Second-order bounds on the mean square charge of Ca in CaAs

CaAs has a bond of 2.62 Å, with z pointing from Ca to As. Ĥ is the Coulomb Hamiltonian of 7 electrons (46 more are frozen) in 8 orbitals: 12σ² 13σ² 6π³ of Hartree–Fock (ROHF) in cc-pVTZ, and the 4 virtual combinations closest to the ANO-RCC-MB space. Its rounded integrals define a finite-basis problem, not the continuum one. Energies are in Eh, with totals counted from E(ROHF) = −2910.965 Eh. The spin-averaged Fock levels are 12σ −0.622 (85% on As), 13σ −0.233 (70% on As), 6π −0.218/−0.095, 14σ −0.015 (79% on Ca), 7π 0.070/0.074 and 15σ 0.174 (77% on Ca). Percentages are uncertified weights of orbitals on atoms and, below, of vectors in excitations i → a of the ROHF determinant (only the largest are listed).

ψ is the lowest of 588 ²B₂ states (in C₂v), and A is the mean square charge of Ca, (n − 2)², where n counts the electrons in its valence atomic orbitals. Operators are projected on these states. Atomic orbitals are the valence ANO-RCC-MB functions, projected on the active orbitals and Löwdin-orthogonalized. Enclose ⟨A⟩ in ψ with a width quadratic in the error of the trial states φ: Ritz vectors in the Hartree–Fock determinant's Krylov spaces. A sharp floor under the second level may be used. Bounds are rounded outwards. Widths are taken from the printed bounds; other table entries, intermediate steps and diagnostics use unrounded values.

As exceptions, shares of the width and ratios quoted in the text come from the printed numbers. The bound s on the sine of φ's angle to ψ is rounded up.

On the ²B₂ states, verified factorizations give A₋ = 0 ≤ A ≤ A₊ = 25. The second ²B₂ level (83% 13σ → 14σ), rounded down, is β = 0.019. A verified Cholesky factorization of Ĥ − β plus a rank-one term proves that only ψ lies below it (this step needs the whole matrix, and is not timed below). Let E and a be the means in φ, r = (Ĥ − E)φ, σ = ‖r‖ and f = (A − a)φ. By Temple and Eckart, the sine of φ's angle to ψ is at most s = σ/√(σ² + (β − E)²).

For x ⊥ φ, subtracting [Ĥ, |x⟩⟨φ| − |φ⟩⟨x|] from A leaves ⟨A⟩ unchanged since ψ is an eigenstate (the hypervirial theorem). In φ, the mean becomes a′ = a − 2⟨r, x⟩ and the spread ρ = ‖f − Kx‖, where K is Ĥ − E projected off φ. Splitting ψ along and across φ then puts ⟨A⟩ between a′ ∓ 2sρ + s²(A∓ − a′ ∓ 2σ‖x‖), and solving Kx ≈ f removes the term linear in s.

Krylov 16 has E = −0.0393 and σ = 0.004599, so s = 0.004599/√(0.004599² + 0.0583²) ≈ 0.0787. It has a = 0.891, ‖f‖ = 1.009 and ⟨r, f⟩ = 4.19×10⁻⁵. On f, K has mean 0.45119 and root mean square 0.55171, so the best multiple is x = (0.45119/0.55171²) f = 1.48 f, with ρ = 1.009×√(1 − (0.45119/0.55171)²) ≈ 0.581. With x minimizing ρ among m vectors f, Kf, …:
m | ms | ρ | ‖x‖ | a′ | 2sρ | lower | upper
0 | – | 1.01 | 0 | 0.891 | 0.159 | 0.72 | 1.20
1 | 0.8 | 0.581 | 1.50 | 0.891 | 0.0914 | 0.79 | 1.14
2 | 3 | 0.421 | 2.29 | 0.891 | 0.0662 | 0.81 | 1.11
4 | 5 | 0.218 | 3.49 | 0.892 | 0.0343 | 0.85 | 1.08
8 | 7 | 0.0885 | 4.21 | 0.893 | 0.0139 | 0.87 | 1.06
16 | 10 | 0.0145 | 4.69 | 0.893 | 0.00228 | 0.88 | 1.05
32 | 15 | 0.000173 | 4.74 | 0.893 | 2.72×10⁻⁵ | 0.88 | 1.05

At m = 16 the bounds are 0.893 − 0.00228 − 0.00619×(0.89 + 0.043) and 0.893 + 0.00228 + 0.00619×(24.11 + 0.043). The two terms in ρ are then 2.7% of the width, against 66% at m = 0. The last x is 57% 13σ → 14σ, 12% ROHF and 10% 6π → 7π, and its largest contributions to a′ − a are 0.0025 (13σ → 14σ), 0.00060 (6π → 7π) and −0.00057 (13σ → 15σ).

Diagonalization gives 0.8931, from which these errors are counted. Each row uses the first m within 15% of its best width (before clipping to A's range), and the last column divides its width by 0.663, the distance from ROHF's 1.556 to the uncertified true 0.893 (A₋ or A₊ marks a bound no better than that):
φ | dimension | σ | s | error of a | of the last a′ | width at m = 0 | m used | lower | upper | relative width
ROHF | 1 | 0.118 | 0.988 | 0.66 | −0.56 | 25 | 0 | A₋ | A₊ | 38
Krylov 2 | 2 | 0.0818 | 0.895 | 0.37 | −0.11 | 23 | 0 | A₋ | 23 | 35
Krylov 4 | 4 | 0.0508 | 0.698 | 0.15 | −0.0085 | 15 | 2 | A₋ | 14 | 21
Krylov 6 | 6 | 0.0362 | 0.549 | 0.080 | 0.0029 | 9.4 | 2 | A₋ | 8.9 | 13
Krylov 8 | 8 | 0.0230 | 0.376 | 0.034 | 0.0038 | 5.2 | 4 | 0.5 | 4.6 | 6.2
Krylov 12 | 12 | 0.0123 | 0.208 | −0.0080 | 0.00081 | 2.0 | 8 | 0.8 | 2.0 | 1.8
Krylov 16 | 16 | 0.00460 | 0.0787 | −0.0023 | 4.4×10⁻⁵ | 0.48 | 16 | 0.88 | 1.05 | 0.26
Krylov 24 | 24 | 0.000419 | 0.00719 | 0.00020 | 4.9×10⁻⁷ | 0.032 | 32 | 0.8930 | 0.8944 | 0.0021

For ROHF and Krylov 2 the commutator gains less than 15%. From Krylov 2 to Krylov 24, s falls 120-fold, the plain width 720-fold and the corrected one 16000-fold. The ROHF value, 1.55613, is first excluded by Krylov 16, and Krylov 24 proves that correlation in this space lowers ⟨A⟩ by 0.6617 to 0.6632.

Changing Ca–As from 2.62 Å, with new orbitals, Krylov 24 gives:
Ca–As | ROHF | range | s | m | ρ | a′ | lower | upper
2.30 Å | 1.76 | [0, 25] | 0.0053 | 32 | 7.5×10⁻⁵ | 1.08873 | 1.08869 | 1.08940
3.10 Å | 1.09 | [0, 25] | 0.0095 | 16 | 0.0073 | 0.6578 | 0.6576 | 0.6602
3.50 Å | 0.69 | [0, 25] | 0.022 | 16 | 0.013 | 0.509 | 0.508 | 0.522
4.20 Å | 0.28 | [0, 25] | 0.43 | 1 | 0.31 | 0.2 | A₋ | 5.0

So ⟨A⟩ falls at each step up to 3.50 Å.